Onsager's bound for 61 ions in a round harmonic trap

61 classical point ions move in three dimensions: 40 of kind A (charge q = 2, stiffness s = 1), 6 of kind B (charge q = 3, stiffness s = 3) and 15 of kind C (charge q = 1, stiffness s = 4). A pair at distance r has the energy qq′/r, and the trap gives each particle qsρ²/2, where ρ is its distance from the centre. Enclose the lowest energy E₀.

Bounds are rounded outwards (lower ones down, upper ones up). Percentage gaps come from the printed bounds.

Onsager's idea is to smear each charge over a ball of radius a. By Newton's theorem that can only lower the repulsions, and it adds the self-energy 3q²/(5a). The result is a charged fluid, whose energy is convex in its density, so it can't lie below the fluid's equilibrium.

The fluid. A layer that encloses the charge y balances at ρ³ = y/s, and adds (3/2)(sy²)^(1/3) per unit charge, whose integral is 0.9(sy⁵)^(1/3). Stiffer kinds lie inside, with empty gaps between them.
kind | y | ρ | energy
C | 0 to 15 | 0 to 1.554 | 130.34
B | 15 to 33 | 1.71 to 2.224 | 322.27
A | 33 to 113 | 3.208 to 4.835 | 2071.50
The total is 2524.11.

Smearing also raises a particle's trap energy by (3/10)qsa². The two costs are least at a³ = q/s, when the ball has the fluid's density, and then total 0.9q²/a. The table uses the unrounded a.
kind | a | cost each | cost in all
A | 1.2599 | 2.85732 | 114.29
B | 1 | 8.1 | 48.60
C | 0.63 | 1.42866 | 21.43
Subtracting 184.32 gives E₀ ≥ 2339.7.

The best of 300 numerical descents gives 2339.7 ≤ E₀ ≤ 2350.9. Its particles lie at these ρ:
kind | fluid | crystal | 2a | median distance to the nearest particle of any kind
A | 3.21–4.83 | 40 at 4.00–4.08 | 2.52 | 2.26
B | 1.71–2.22 | 6 at 1.72–1.73 | 2.00 | 1.31
C | 0.00–1.55 | 3 at 0.55, 12 at 1.41–1.44 | 1.26 | 1.06

Overlapping balls account for 1.7% of the gap (uncertified, from unrounded values): 81 AA pairs within 2.52, the closest at 2.19 (0.3%); 3 BB pairs within 2.00, the closest at 1.94 (under 0.1%); 36 BC pairs within 1.63, the closest at 1.30 (1.0%) and 24 CC pairs within 1.26, the closest at 0.95 (0.4%). The rest is the smeared crystal's energy above the fluid's. Relative to the correlation energy, 173.2, by which the crystal undercuts the 2524.11 of the fluid, the gap is 6.5%. Other shapes, each at its best size, do no better:
smearing | lower bound | gap
hollow spheres | 2330.5 | 12%
Gaussian clouds | 2333.5 | 10%
balls of one radius, 1.057 | 2329.0 | 13%

By the virial theorem the trap holds a third of E₀, so in any ground state its energy is between 779.9 and 783.7.